Positive kernels for the spin-1 chain with Ising couplings (1/3)^(r − 1), a transverse field and short-range Ising bonds

Each site n ∈ ℤ has a spin Sₙ of length 1 (ħ = 1), and

H = Σₙ Σᵣ J(r) SˣₙSˣₙ₊ᵣ + Σₙ [−1.5 Sᶻₙ − 0.5 SˣₙSˣₙ₊₁],

with J(r) = (1/3)^(r − 1) for every r ≥ 1. Bound the ground-state energy per site, e, with no cut-off on the range.

Bounds are rounded outwards (lower ones down, upper ones up), and each term of a lower bound is rounded down. Gaps and percentages come from the printed numbers.

For a block of ℓ adjacent spins with total spin T, let Q(ℓ) = (Tˣ)² ≥ 0. Summed over positions, it holds each pair at distance r < ℓ with weight 2(ℓ − r), and each (Sˣₙ)² with weight ℓ. Since J = 1, 1/3, 1/9, 1/27, 1/81, 1/243, … is convex, the numbers a(ℓ) = [J(ℓ − 1) − 2J(ℓ) + J(ℓ + 1)]/2 are positive: a(4) = 2/81, a(5) = 2/243, a(6) = 2/729, a(7) = 2/2187, …. Per site, the sum of a(ℓ)Q(ℓ) over ℓ ≥ 4 is ½G(0) (Sˣₙ)² + Σᵣ G(r) SˣₙSˣₙ₊ᵣ, where G equals J for r ≥ 3 and continues inwards along a straight line, G(2) = 5/27, G(1) = 7/27 and G(0) = 1/3. G is called a positive kernel because this operator is nonnegative.

Taking that operator out of H leaves J − G = 20/27 at r = 1 and 4/27 at r = 2, the short-range terms, and the self-energy −(1/6) (Sˣₙ)². This is the sum of the translates of

K = (13/108) (Sˣ₁Sˣ₂ + Sˣ₂Sˣ₃) + (4/27) Sˣ₁Sˣ₃ − (1/2) (Sᶻ₁ + Sᶻ₂ + Sᶻ₃) − (1/18) [(Sˣ₁)² + (Sˣ₂)² + (Sˣ₃)²],

and so at least K's lowest level per site. The sectors of K begin at −1.59894 for even parity of the number of steps down from all spins up and −1.199 for odd. So e ≥ −1.599.

A matrix-product state of bond dimension 16, with blocks of over 49 spins bounded piecewise by Cauchy–Schwarz, gives e ≤ −1.5246. It has ⟨Q(4)⟩ = 1.54, ⟨Q(5)⟩ = 1.86, ⟨Q(6)⟩ = 2.18, ⟨Q(7)⟩ = 2.50 and ⟨Q(12)⟩ = 4.10. Its Σ a(ℓ)⟨Q(ℓ)⟩ over 4 ≤ ℓ ≤ 49 is 0.063, which is 85% of the gap from −1.5246 down to −1.599.

Using only blocks with ℓ ≥ 6 gives G(0), …, G(4) ≈ 0.053498, 0.0453, 0.0370, 0.0288, 0.02058, so J − G ≈ 0.9547, 0.2963, 0.0823, 0.0165. Sharing each remaining term unevenly among its copies on five spins gives

K = 0.052 Sˣ₁Sˣ₂ + 0.186 Sˣ₂Sˣ₃ + 0.1757 Sˣ₃Sˣ₄ + 0.041 Sˣ₄Sˣ₅ + 0.112 Sˣ₁Sˣ₃ + 0.0723 Sˣ₂Sˣ₄ + 0.112 Sˣ₃Sˣ₅ + 0.037 Sˣ₁Sˣ₄ + 0.0453 Sˣ₂Sˣ₅ + 0.0165 Sˣ₁Sˣ₅ − 0.274 Sᶻ₂ − 1.04 Sᶻ₃ − 0.186 Sᶻ₄ + 0.008 (Sˣ₁)² − 0.001 (Sˣ₂)² − 0.0447 (Sˣ₃)² + 0.003 (Sˣ₄)² + 0.008 (Sˣ₅)².

The sectors of K begin at −1.53681 for even parity and −1.53681 for odd. So e ≥ −1.5369 − 0.0003 (rounding of the couplings) = −1.5372.

Below, couplings that fit in a cluster are bounded by minimizing over density matrices with equal left and right marginals. The longer ones are each set to their least value, −J(r), or absorbed in a kernel that equals J at those distances. It is the straight line, or an optimized one that may hold any squares of weighted sums of 25 adjacent spins. A gap is the distance to −1.5246 as a fraction of |e| ≈ 1.5246.

spins | ΣJ beyond the cluster | bond by bond | gap | straight line | gap | optimized | gap | its time
3 | 0.17 | −1.715 | 12% | −1.599 | 4.9% | −1.585 | 4.0% | 0.06 s
4 | 0.056 | −1.593 | 4.5% | −1.557 | 2.1% | −1.550 | 1.7% | 0.1 s
5 | 0.019 | −1.548 | 1.5% | −1.537 | 0.81% | −1.5335 | 0.58% | 2 s

Altogether −1.5335 ≤ e ≤ −1.5246. The lower bound comes from the table's optimized entry for five spins, by a separate certificate that is not printed. On five spins the optimized kernel leaves a gap of 0.0089, 2.6 times smaller than the 0.0234 from bounding far bonds one by one. The kernels there, and the uncertified means of SˣₙSˣₙ₊ᵣ, are:

r | J | straight-line G | optimized G | mean with the optimized G | in the trial state
0 | – | 0.053 | 0.028 | – | –
1 | 1.0 | 0.045 | 0.018 | −0.060 | −0.065
2 | 0.33 | 0.037 | 0.013 | −0.038 | −0.039
3 | 0.11 | 0.029 | 0.012 | −0.038 | 0.001
4 | 0.037 | 0.021 | 0.012 | −0.060 | 0.003